When do the charges 1 and −1 bind the state (0,3,1)?

An electron in ℝ³ has H = −½Δ − 1/r_A + 1/r_B in atomic units, with A and B fixed R apart. In ξ = (r_A+r_B)/R and η = (r_B−r_A)/R, that state has axial angular momentum m = 1, no node in ξ and 3 nodes in η. We enclose the critical distance R* beyond which its energy E is negative.

Bounds are rounded outwards (lower ones down, upper ones up). Gaps and percentages come from the printed bounds, and the last table's shares are rounded down.

Far apart it is A's n = 5 parabolic state with n₁ = 0 and n₂ = 3, and E ≈ −1/50 + 1/R + 45/(2R²), whose first two terms cancel at R = 50. By scaling, a level once bound stays so as R grows. At zero energy, 2r_Ar_B·H splits into X = −∂(ξ²−1)∂ + 1/(ξ²−1) and Y = −∂(1−η²)∂ + 1/(1−η²) − 2Rη. X is the hyperbolic plane's Laplacian, with the spectrum [¼, ∞). So there are infinitely many levels with 3 η nodes if Y's fourth eigenvalue β is under −¼, and none otherwise.
On series Σ (2l+1)uₗPₗ⁽¹⁾(η) of associated Legendre functions, Y has the form Σ C(l+1,2)[(2l+1)(l²+l−2R)uₗ² + 2R(l+2)(uₗ−uₗ₊₁)²], C being a binomial. Dropping squares lowers every eigenvalue, setting coefficients to zero raises it, and the negative pivots of Gaussian elimination count a form's negative eigenvalues. Forms are shown rounded, but their pivots come from the exact ones.

Take R = 55, and drop the squares that reach l ≥ 14. Y + 0.25 leaves a tail ≥ 100 and this matrix:
l | diagonal | to l+1 | pivot
1 | 6.75 | −330 | 6.75
2 | 93.75 | −1320 | −16040
3 | 514.5 | −3300 | 623
4 | 1823 | −6600 | −15654
5 | 4991 | −11550 | 7774
6 | 11534 | −18480 | −5626
7 | 23625 | −27720 | 84328
8 | 44217 | −39600 | 35105
9 | 77164 | −54450 | 32493
10 | 127339 | −72600 | 36095
11 | 200756 | −94380 | 54731
12 | 304688 | −120120 | 141934
13 | 297638 | – | 195980
With 3 negative pivots, β ≥ −0.25, so R* ≥ 55.

Take R = 56, and zero the coefficients with l ≥ 14. Y + 0.25 leaves this matrix:
l | diagonal | to l+1 | pivot
1 | 6.75 | −336 | 6.75
2 | 93.75 | −1344 | −16632
3 | 514.5 | −3360 | 623
4 | 1823 | −6720 | −16296
5 | 4991 | −11760 | 7762
6 | 11534 | −18816 | −6282
7 | 23625 | −28224 | 79983
8 | 44217 | −40320 | 34257
9 | 77164 | −55440 | 29708
10 | 127339 | −73920 | 23880
11 | 200756 | −96096 | −28064
12 | 304688 | −122304 | 633731
13 | 447788 | – | 424185
With 4 negative pivots, β < −0.25, so R* < 56.

With R tuned, longer cuts close in on R*:
Legendre terms | R* ≥ | R* < | gap/R* | time
5 | 28.1 | none | – | 3 ms
7 | 36.1 | none | – | 3 ms
9 | 48.2 | 64.1 | 29% | 4 ms
11 | 53.9 | 55.8 | 3.4% | 4 ms
13 | 55.339 | 55.371 | 0.058% | 5 ms
15 | 55.36532 | 55.36547 | 0.00027% | 5 ms
17 | 55.3654426 | 55.3654429 | 5.4×10⁻⁷% | 5 ms
The estimate 50 was 9.7% too small. Only the dipole moment matters, so for any pair ±q its critical value is between 140.7 and 140.8 debye, at 2.541746 debye to the atomic unit.

Past 55.4, separation at E < 0 encloses the energy:
R | E | share of −1/50, at least | large-R series
61 | [−0.000424, −0.000423] | 2.1% | 0.00244
72 | [−0.00271, −0.00270] | 13% | −0.00177
89 | [−0.00609, −0.00608] | 30% | −0.00592
110 | [−0.00903, −0.00902] | 45% | −0.00905
170 | [−0.0133, −0.0132] | 66% | −0.0133
280 | [−0.0162, −0.0161] | 80% | −0.0161